Quantum bond vibrations in a C₁₆H₁₄ skeleton with one six-membered ring and one eight-membered ring

In a Su–Schrieffer–Heeger model without Coulomb terms, 16 π electrons in all, each of spin ½, move on 16 carbon atoms, bonded along 1–2–3–4–5–6–7–8–9–10–11–12–13–14–15–16–5, 8–15. The one-electron matrix h has −t on each of the 17 bonds, and each t is the coordinate of its own untruncated oscillator, with the potential (t − 1)²/κ and the quantum ω. In units of an unstrained bond's hopping, κ = 0.4 and ω = 0.2. Enclose the ground energy E, counted from the free oscillators' zero-point energy.

Bounds are rounded outwards (lower ones down, upper ones up), and both terms of a bond's energy are rounded so as to lower it. The tables' gaps come from the printed numbers.

At t = 1, det(x + h) = x¹⁶ − 17x¹⁴ + 115x¹² − 399x¹⁰ + 758x⁸ − 772x⁶ + 376x⁴ − 64x² + 1. The occupied Hückel levels are −2.331, −1.901, −1.640, −1.510, −1.321, −0.960, −0.546, −0.132, which give −20.682. A Lewis structure that doubles 1–2, 3–4, 5–16, 6–7, 8–15, 9–10, 11–12, 13–14, at t = 1.4, gives E ≤ −8·2.4 = −19.2.

At any geometry the electrons' energy is at least −tr|X|, with X = h − μ, and tr|X| ≤ tr(A + XA⁻¹X)/2 for every matrix A > 0. That is quadratic in the t's, so H lies above a set of softened harmonic oscillators. For μ = 0 and a diagonal A, each atom adds −A/2. A bond gains −ct², with c the mean of 1/A on its two atoms, and its ground energy is −c/(1 − κc) + (ω/2)(√(1 − κc) − 1).
A = 1.9, as in McClelland's bound, gives E ≥ −16·0.95 − 17(0.6667 + 0.0112) = −26.7243. Better, take A = 1.4 on the one atom with one bond, 1.8 on the twelve atoms with two bonds and 2.2 on the three atoms with three bonds:
one bond of type 1–2: c = 40/63, 1 − κc = 47/63, energy −0.8511 − 0.0137
eight bonds of type 2–2: c = 5/9, 1 − κc = 7/9, energy −0.7143 − 0.0119
seven bonds of type 2–3: c = 50/99, 1 − κc = 79/99, energy −0.633 − 0.0107
one bond of type 3–3: c = 5/11, 1 − κc = 9/11, energy −0.5556 − 0.0096
So E ≥ −(1·1.4 + 12·1.8 + 3·2.2)/2 − 1·0.8648 − 8·0.7262 − 7·0.6437 − 1·0.5652 = −26.5455.

From above, relaxing the bonds to t = 1 + κp, with p the bond order, moves the levels to −2.86, −2.36, −2.06, −1.88, −1.63, −1.22, −0.77, −0.30, at an elastic cost of 2.759. From the unrounded levels, that determinant gives E ≤ −23.404, and mixing in states with one phonon and one electron–hole pair gives E ≤ −23.471 (30 ms). The unrounded levels' HOMO–LUMO gap goes from 0.263 to 0.608. The tables give upper minus lower bound relative to the upper bound's gain over Hückel, here 2.789. The choice A = |X|, with μ at the Fermi level, makes the inequality exact at one geometry. At the relaxed one its diagonal is 1.23, 1.72, 1.60, 1.59, 1.96, 1.60, 1.64, 1.89, 1.54, 1.60, 1.58, 1.58, 1.61, 1.53, 1.92, 1.57. The first two rows are worked above, and each later bound is a separate certificate with a full matrix A.
A | E ≥ | gap
a number | −26.7243 | 117%
by number of bonds | −26.5455 | 110%
|X| with every t ≈ 1.24 | no bound: the oscillators are unstable | undefined
|X| at the relaxed geometry | −23.783 | 11%
optimized (10 ms) | −23.765 | 11%

At the relaxed geometry the comparison potential touches the true one and is convex, so for classical nuclei that geometry is the global minimum (to 10⁻⁶ in energy). The optimized A leaves frequencies of 0.62 to 0.90 times ω. Against the determinant it loses 0.361, 4.5% of that in the potential's minimum and 95.5% in zero-point energy, while the phonon admixture gains 0.067. Uncertified:
bonds | Hückel p | relaxed t | mean t in the lower bound
1–2 | 0.87 | 1.36 | 1.35
2–3 | 0.49 | 1.17 | 1.17
3–4 | 0.78 | 1.33 | 1.32
4–5 | 0.46 | 1.17 | 1.17
5–6 | 0.61 | 1.25 | 1.23
5–16 | 0.54 | 1.23 | 1.23
6–7 | 0.65 | 1.26 | 1.27
7–8 | 0.64 | 1.26 | 1.25
8–9 | 0.39 | 1.14 | 1.16
8–15 | 0.54 | 1.22 | 1.20
9–10 | 0.81 | 1.34 | 1.31
10–11 | 0.46 | 1.16 | 1.19
11–12 | 0.79 | 1.34 | 1.30
12–13 | 0.45 | 1.16 | 1.18
13–14 | 0.82 | 1.34 | 1.32
14–15 | 0.37 | 1.13 | 1.15
15–16 | 0.68 | 1.27 | 1.26

one change | range of relaxed t | E ≥, relaxed A | E ≥, optimized A | E ≤ | gap
ω = 0.03 | as above | −23.462 | −23.461 | −23.415 | 1.7%
ω = 0.3 | as above | −23.971 | −23.933 | −23.500 | 15%
ω = 0.5 | as above | −24.349 | −24.252 | −23.551 | 24%
ω = 1 | as above | −25.293 | −24.980 | −23.652 | 45%
κ = 0.1 | 1.04 to 1.09 | −21.480 | −21.475 | −21.375 | 14%
κ = 0.2 | 1.07 to 1.18 | −22.259 | −22.247 | −22.072 | 13%
κ = 0.3 | 1.10 to 1.27 | −23.025 | −23.009 | −22.770 | 11%
κ = 1.2 | 1.33 to 2.13 | −29.761 | −29.744 | −29.171 | 6.7%
κ = 1.5 | 1.39 to 2.43 | −32.003 | −31.986 | −31.345 | 6.0%